Certified bond orders and spin densities of a wheel with 7 spokes in the Hubbard model

The eight sites have one orbital each, and the 14 bonds are 1–2–…–8, 1–7, 1–8, 2–8, 3–8, 4–8, 5–8 and 6–8. The Hamiltonian is H = −t Σ hᵢⱼ + Σ εᵢnᵢ + U Σ nᵢ↑nᵢ↓, where hᵢⱼ = Σσ (c†ᵢσ cⱼσ + h.c.) hops along a bond. Here t = 1 and U = 4, so energies are in units of t. The site energy εᵢ is −1 on site 8, and 0 elsewhere.

Consider the lowest state of this finite lattice model with nine electrons and total spin S = Sᶻ = 1/2, or the equal mixture if there are several. We bound its expectation values of nine local operators X, such as h₁₂, Sᶻ₁, n₁↑n₁↓ and S₁·S₂. A bond's order is ⟨hᵢⱼ⟩/2.

Bounds are rounded outwards (lower ones down, upper ones up, after a tiny safety margin that can shift even round values). Ratios and percentages come from the printed numbers.

The one-electron levels are −4.193, −1.247 (twice), 0.445 (twice), 1.193 and 1.802 (twice), so nine free electrons leave an open shell, with three in the two orbitals at 0.445. A Lanczos vector of spin 1/2 over 3920 determinants shows that the lowest doublet has ⟨H⟩ ≤ −3.7580, against −2.7690 for the best determinant found, a correlation energy of 0.9890. So that doublet's ⟨X⟩ lies between the least and greatest values over all moments that obey its ceiling on ⟨H⟩, make ⟨A†B⟩ a positive semidefinite matrix, and have ⟨A†Z⟩ = 0 for Z = Σnᵢ − 9 and the total Sᶻ − 1/2 and S⁺. They are also invariant under the 14 permutations of the sites that preserve H. A and B run over 1, cᵢσ, nᵢ, nᵢ↑nᵢ↓, cᵢ↑cᵢ↓ and the spins Sᵢ and the families below, together with adjoints, spin-rotated images and i ↔ j.

level | added | moments | ⟨H⟩ ≥ | room under the ceiling | room/correlation energy | seconds for all X
1 | nᵢ↓cᵢ↑ on the 8 sites | 67 | −5.2692 | 1.5112 | 153% | 1.2
2 | Sᶻᵢcⱼ↑ + S⁻ᵢcⱼ↓ on the 14 bonds; Sᶻᵢcₖ↑ + S⁻ᵢcₖ↓ on the 14 pairs i, k two bonds apart | 370 | −4.2819 | 0.5239 | 53% | 19
3 | c†ⱼ↓cᵢ↑cᵢ↓ on the 14 bonds; c†c and cc on all 28 pairs (the D, Q and G conditions); nᵢcⱼ↑ on the 14 bonds | 971 | −4.1567 | 0.3987 | 40% | 130
4 | stationarity conditions, ⟨[H, A†B]⟩ = 0, true of any eigenstate, for A and B of the form cᵢ↑ or nᵢ↓cᵢ↑ | 971 | −4.1469 | 0.3889 | 39% | 130

Each end of each interval on ⟨X⟩ has its own verified certificate.

X | level 1 | level 2 | level 3 | level 4 | symmetry-averaged trial state
h₁₂ | [0.34, 1.13] | [0.46, 1.03] | [0.492, 0.979] | [0.551, 0.926] | 0.675
h₁₈ | [0.11, 0.76] | [0.24, 0.75] | [0.272, 0.733] | [0.311, 0.706] | 0.644
h₁₂ − h₁₈ | [−0.37, 0.97] | [−0.21, 0.75] | [−0.174, 0.675] | [−0.114, 0.592] | 0.031
Sᶻ₁ | [0.001, 0.107] | [0.009, 0.093] | [0.014, 0.092] | [0.019, 0.090] | 0.076
Sᶻ₈ | [−0.25, 0.49] | [−0.15, 0.44] | [−0.138, 0.398] | [−0.126, 0.361] | −0.035
n₁↑n₁↓ | [0.06, 0.28] | [0.113, 0.256] | [0.120, 0.248] | [0.142, 0.230] | 0.203
n₈↑n₈↓ | [0.00, 0.84] | [0.04, 0.58] | [0.054, 0.530] | [0.145, 0.457] | 0.212
S₁·S₂ | [−0.57, 0.40] | [−0.34, 0.04] | [−0.308, 0.007] | [−0.296, 0.001] | −0.081
S₁·S₈ | [−0.160, 0.001] | [−0.126, 0.001] | [−0.121, 0.001] | [−0.111, 0.000] | −0.074

No level proves that ⟨h₁₂⟩ > ⟨h₁₈⟩ or that the spin density on site 8 is negative, as in the trial state. Subtracting level 4's intervals of h₁₂ and h₁₈ would give [−0.155, 0.615], 1.09 times as wide as bounding the difference itself. Stationarity narrows the intervals by 6% for S₁·S₂ up to 34% for n₈↑n₈↓.

A worse trial state raises the ceiling. At level 3 the interval for h₁₈ then grows like this:

ceiling raised by | room | interval | width/√room
0 | 0.3987 | [0.272, 0.733] | 0.73
0.4 | 0.7987 | [0.189, 0.753] | 0.63
1 | 1.3987 | [0.086, 0.756] | 0.57
6 | 6.3987 | [−0.456, 0.756] | 0.48

From the first row to the third, the width goes as the room to the power 0.30.